A ground-state bootstrap for a spin-½ chain with XYY, YY and Z terms

Each site n ∈ ℤ has a spin ½, with Pauli matrices Xₙ, Yₙ, Zₙ, and

H = Σₙ [XₙYₙ₊₁Yₙ₊₂ + 0.5 YₙYₙ₊₁ + 0.75 Zₙ].

Without a trial state, bound ⟨ZₙZₙ₊₁⟩ and the energy per site, e, in every translation-invariant ground state.

Bounds are rounded outwards (lower ones down, upper ones up). Widths and percentages come from the printed bounds.

A ground state is stationary and no local operator A can lower its energy, so ⟨[H, A]⟩ = 0 and ⟨A†[H, A]⟩ ≥ 0. Here

[H, Xₙ] = 2i(0.75Yₙ − 0.5Yₙ₋₁Zₙ − 0.5ZₙYₙ₊₁ − Xₙ₋₂Yₙ₋₁Zₙ − Xₙ₋₁ZₙYₙ₊₁),
[H, Yₙ] = 2i(−0.75Xₙ + ZₙYₙ₊₁Yₙ₊₂),
[H, Zₙ] = 2i(0.5Yₙ₋₁Xₙ + 0.5XₙYₙ₊₁ + Xₙ₋₂Yₙ₋₁Xₙ + Xₙ₋₁XₙYₙ₊₁ − YₙYₙ₊₁Yₙ₊₂).

A semidefinite program over locally translation-invariant density matrices on four spins gives only ⟨ZₙZₙ₊₁⟩ ≥ −1. Each line adds one equation, or the real part of one inequality, rescaled and with its strings translated to the origin. It was picked for its gain and brevity, from up to 12 violated ones tried at that step. Its value at the previous optimum and the program's new bound follow.
- A = X₁ − 2iY₁ + iY₁Z₂: ⟨3Z₁ + X₁X₂ + 2Y₁Y₂ − 3Z₁Z₂ + 2X₁X₂X₃ + 8X₁Y₂Y₃⟩ ≤ −3 (was 3.00), and now ⟨ZₙZₙ₊₁⟩ ≥ −0.825.
- A = 2X₂ − 2iY₂ − Z₁X₂: ⟨15Z₁ + 20Y₁Y₂ − 12Z₁Z₂ + 52X₁Y₂Y₃ − 8Z₁Y₂Y₃⟩ ≤ −24 (was −19.23), and now ⟨ZₙZₙ₊₁⟩ ≥ −0.759.
- A = Y₁X₂X₃: ⟨2Z₁X₂ + 3X₁X₂X₃ − 3Y₁X₂Y₃ − 3Y₁Y₂X₃ + 4Z₁Z₂Z₃ + 4X₁Z₃X₄ + 4Y₁Z₃Y₄ + 2Y₁X₂Z₃Y₄⟩ = 0 (was −1.35), and now ⟨ZₙZₙ₊₁⟩ ≥ −0.739.
- A = Y₁Z₂: ⟨2X₁ − 3X₁Z₂ + 4X₁X₃ + 2Y₁X₂Y₃ − 4Y₁Y₂Y₃Y₄⟩ = 0 (was 1.69), and now ⟨ZₙZₙ₊₁⟩ ≥ −0.724.

Starting afresh from ⟨ZₙZₙ₊₁⟩ ≤ 1:
- A = Y₁X₂ − iY₁Y₂: ⟨6Z₁ + 2Y₁Y₂ + 3Z₁Z₂ + 6X₁Y₂Y₃⟩ ≤ −3 (was 3.00), and still ⟨ZₙZₙ₊₁⟩ ≤ 1.
- A = Y₁X₂X₃: ⟨2Z₁X₂ + 3X₁X₂X₃ − 3Y₁X₂Y₃ − 3Y₁Y₂X₃ + 4Z₁Z₂Z₃ + 4X₁Z₃X₄ + 4Y₁Z₃Y₄ + 2Y₁X₂Z₃Y₄⟩ = 0 (was −3.99), and now ⟨ZₙZₙ₊₁⟩ ≤ 0.945.
- A = Y₁X₂: ⟨2Z₁ + 3X₁X₂ − 3Y₁Y₂ + 4X₁Z₃ + 2Y₁Z₂Y₃⟩ = 0 (was −1.05), and now ⟨ZₙZₙ₊₁⟩ ≤ 0.932.
- A = X₁X₂ − 2iY₁X₂ − Y₁Y₂: ⟨12Z₁ + 5Y₁Y₂ + 6Z₁Z₂ + 8X₁Y₂Y₃ + 2Y₁X₂Y₃ + 2Z₁Y₂Y₃⟩ ≤ −6 (was −5.46), and now ⟨ZₙZₙ₊₁⟩ ≤ 0.923.

Starting afresh from e ≤ 1.080:
- A = 2X₁X₂ − iX₁Y₂ − iY₁X₂: ⟨12Z₁ − X₁X₂ + 6Y₁Y₂ + 6Z₁Z₂ − 2X₁X₂X₃ + 12X₁Y₂Y₃ + 2Y₁Y₂Z₃ + 2Z₁Y₂Y₃ + 4X₁Y₂Y₃Z₄⟩ ≤ −6 (was 20.86), and now e ≤ 0.207.
- A = 2X₁ − iY₁ − X₁Z₂: ⟨3Z₁ + 5Y₁Y₂ − 3Z₁Z₂ + 12X₁Y₂Y₃ − 2Y₁X₂Y₃ − 2Y₁Y₂Z₃ − 4X₁Y₂Y₃Z₄⟩ ≤ −3 (was 7.80), and now e ≤ −0.215.
- A = 2X₂ − 2iY₂ − Z₁X₂: ⟨15Z₁ + 20Y₁Y₂ − 12Z₁Z₂ + 52X₁Y₂Y₃ − 8Z₁Y₂Y₃⟩ ≤ −24 (was −4.71), and now e ≤ −0.306.

The state may be averaged over complex conjugation and over the Pauli strings that commute with H, which settles many equations. With the remaining ones that fit the window (for single strings A within it), and the inequalities of all A on k adjacent spins, the bounds are as follows. Widths are those of e, relative to the estimate |e| ≈ 1.03241 from the trial state below.

spins | k | equations | ⟨ZₙZₙ₊₁⟩ | e | width / |e| | time
3 | 1 | 2 | −1 to 1 | −1.291 to −0.413 | 85% | 0.05 s
4 | 2 | 8 | −0.563 to 0.875 | −1.064 to −0.654 | 40% | 0.1 s
5 | 3 | 32 | 0.068 to 0.782 | −1.0389 to −0.893 | 14% | 1 s
6 | 3 | 129 | 0.152 to 0.749 | −1.0389 to −0.903 | 13% | 27 s

A matrix-product state of bond dimension 32 has ⟨ZₙZₙ₊₁⟩ = 0.7254 and proves e ≤ −1.03241. On five spins:

conditions | ⟨ZₙZₙ₊₁⟩
equations only | −1 to 1
equations, k = 1 | −0.598 to 0.872
equations, k = 2 | −0.350 to 0.804
equations, k = 3 | 0.068 to 0.782
e ≤ −1.03241 only | 0.562 to 0.811
equations, k = 3, e ≤ −1.03241 | 0.620 to 0.767

The interval from commutators, of width 0.714, is 2.9 times wider than the one from the trial energy, of width 0.249. On five spins positivity alone gives e ≥ −1.0389, and commutators add nothing to these digits. Without a trial state, the best bounds are 0.152 ≤ ⟨ZₙZₙ₊₁⟩ ≤ 0.749 and −1.0389 ≤ e ≤ −0.903. They come from the first table's row for six spins. The programs' certificates are not printed.